Critical couplings of the tail 1/r⁶ + 4/r¹² outside a hard core, from Birman–Schwinger traces

In the continuum in three dimensions, H = −∇² − g v(r) (ħ = 1, mass ½), with v(r) = 1/r⁶ + 4/r¹² outside a hard core at r = 1, where the wavefunction vanishes. Bound states with ℓ = 0 appear at couplings g₁ < g₂ < …. Bound the first two from the sums Tₙ = Σⱼ gⱼ⁻ⁿ, then repeat for ℓ = 1 and for ℓ = 2.

Bounds are rounded outwards (lower ones down, upper ones up). Percentages come from the printed numbers.

At zero energy the decaying radial function is f/r, with f″ = −g v f and f(∞) = 1. It fits the core when the Jost function D(g) = f(1) vanishes. In f = Σ(−g)ⁿfₙ, with f₀ = 1, the step from v fₙ to fₙ₊₁ turns r^(−p) into r^(2−p)/((p − 2)(p − 1)). With D = Σ(−g)ⁿdₙ:

v f₀ = 1/r⁶ + 4/r¹²
f₁ = 1/(20r⁴) + 2/(55r¹⁰)
d₁ = 1/20 + 2/55 = 19/220 ≈ 0.08636364
v f₁ = 1/(20r¹⁰) + 13/(55r¹⁶) + 8/(55r²²)
f₂ = 1/(1440r⁸) + 13/(11550r¹⁴) + 2/(5775r²⁰)
d₂ = 1/1440 + 13/11550 + 2/5775 = 1201/554400 ≈ 0.002166306
v f₂ = 1/(1440r¹⁴) + 541/(138600r²⁰) + 4/(825r²⁶) + 8/(5775r³²)
f₃ = 1/(224640r¹²) + 541/(47401200r¹⁸) + 1/(123750r²⁴) + 4/(2685375r³⁰)
d₃ = 1/224640 + 541/47401200 + 1/123750 + 4/2685375 ≈ 0.00002543514
d₄ ≈ 1.723337×10⁻⁷, d₅ ≈ 7.585974×10⁻¹⁰, d₆ ≈ 2.341841×10⁻¹²

Decimals are shown rounded, and later steps use unrounded values. D is the determinant Π(1 − g/gⱼ) of a positive kernel, so T₁ = d₁, T₂ = d₁T₁ − 2d₂, and so on by Newton's identities:

T₂ = 361/48400 − 1201/277200 = 2383/762300 ≈ 0.003126066
T₃ = 45277/167706000 − 22819/121968000 + 97175879/1273512240000 ≈ 0.0001591938
T₄ ≈ 0.000013748553 − 6.772015×10⁻⁶ + 2.196671×10⁻⁶ − 6.89335×10⁻⁷ ≈ 8.483874×10⁻⁶
T₅ ≈ 4.562574×10⁻⁷, T₆ ≈ 2.458723×10⁻⁸

Positivity means Tₙ^(−1/n) < g₁ < Tₙ₋₁/Tₙ. By Bonferroni's inequalities, the first zero of D cut off at order n is a lower bound for odd n and an upper one for even n. A validated node count gives 18.545101 < g₁ < 18.545102, and brackets give each printed bound's relative error, from the middle of that interval.

n | Tₙ^(−1/n) | Tₙ₋₁/Tₙ | zero at order n
1 | 11.5 (38%) | none | 11.5 (38%)
2 | 17.88 (3.6%) | 27.7 (49%) | none
3 | 18.451 (0.51%) | 19.7 (6.2%) | 17.96 (3.2%)
4 | 18.528 (0.092%) | 18.77 (1.2%) | 18.602 (0.31%)
5 | 18.5420 (0.017%) | 18.595 (0.27%) | 18.5418 (0.018%)
6 | 18.54449 (0.0033%) | 18.557 (0.064%) | 18.54524 (0.00075%)

Four traces also define a 2×2 Ritz problem, (T₁ − gT₂)(T₃ − gT₄) = (T₂ − gT₃)², or g² − 199.4480g + 3374.025 = 0. Its roots G₁ ≈ 18.663 and G₂ ≈ 180.78 give g₁ ≤ 18.67, 1.8 times closer than T₃/T₄, and g₂ ≤ 181. Taking G₂⁻⁴ ≈ 9.36×10⁻¹⁰ out of T₄ raises that trace's bound from 18.52897 to g₁ ≥ 18.52948, which removes 3.2% of its error. Taking G₁⁻² ≈ 0.0028710 out of T₂ gives g₂ ≥ 62.6, which is 19% below the node count's g₂ ≈ 77.070.

For ℓ = 1, the divisor is (p − 2)(p + 1):
v f₀ = 1/r⁶ + 4/r¹²
f₁ = 1/(28r⁴) + 2/(65r¹⁰)
d₁ = 1/28 + 2/65 = 121/1820 ≈ 0.06648352
v f₁ = 1/(28r¹⁰) + 79/(455r¹⁶) + 8/(65r²²)
f₂ = 1/(2464r⁸) + 79/(108290r¹⁴) + 2/(7475r²⁰)
d₂ = 1/2464 + 79/108290 + 2/7475 ≈ 0.001402925
d₃ ≈ 0.00001447646, d₄ ≈ 8.848543×10⁻⁸
T₂ = 14641/3312400 − 3074917/1095894800 = 1149851/712331620 ≈ 0.001614207
T₃ = 12648361/117858504400 − 33824087/362641552000 + 13326329/306850544000 = 372573/6482217742 ≈ 0.00005747616
T₄ ≈ 3.821217×10⁻⁶ − 2.264612×10⁻⁶ + 9.624460×10⁻⁷ − 3.539417×10⁻⁷ ≈ 2.165109×10⁻⁶
Then g² − 267.2864g + 6349.975 = 0, so 26.070 ≤ g₁ ≤ 26.36 and, from T₂, 75.6 ≤ g₂ ≤ 241.

For ℓ = 2, the divisor is (p − 2)(p + 3):
v f₀ = 1/r⁶ + 4/r¹²
f₁ = 1/(36r⁴) + 2/(75r¹⁰)
d₁ = 1/36 + 2/75 = 49/900 ≈ 0.05444444
v f₁ = 1/(36r¹⁰) + 31/(225r¹⁶) + 8/(75r²²)
f₂ = 1/(3744r⁸) + 31/(59850r¹⁴) + 2/(9375r²⁰)
d₂ = 1/3744 + 31/59850 + 2/9375 ≈ 0.0009983889
d₃ ≈ 9.237020×10⁻⁶, d₄ ≈ 5.162837×10⁻⁸
T₂ = 2401/810000 − 1553593/778050000 ≈ 0.0009674197
T₃ ≈ 0.00005267063 − 0.00005435673 + 0.00002771106 ≈ 0.00002602496
T₄ ≈ 1.41691439×10⁻⁶ − 9.6586110×10⁻⁷ + 5.0290444×10⁻⁷ − 2.0651347×10⁻⁷ ≈ 7.474443×10⁻⁷
Then g² − 338.8475g + 10503.89 = 0, so 34.011 ≤ g₁ ≤ 34.52 and, from T₂, 88 ≤ g₂ ≤ 305.

In these two cases node counts give g₁ ≈ 26.107 and 34.080, and g₂ ≈ 95.916 and 114.66, so g₂/g₁ goes from 4.16 to 3.67 and 3.36. Bargmann's 1/T₁ now falls short of g₁ by 42% and 46%, and T₂^(−1/2) by 4.7% and 5.7%. Since 34.52 < 62.6, the first ℓ = 2 level binds before the second ℓ = 0 level.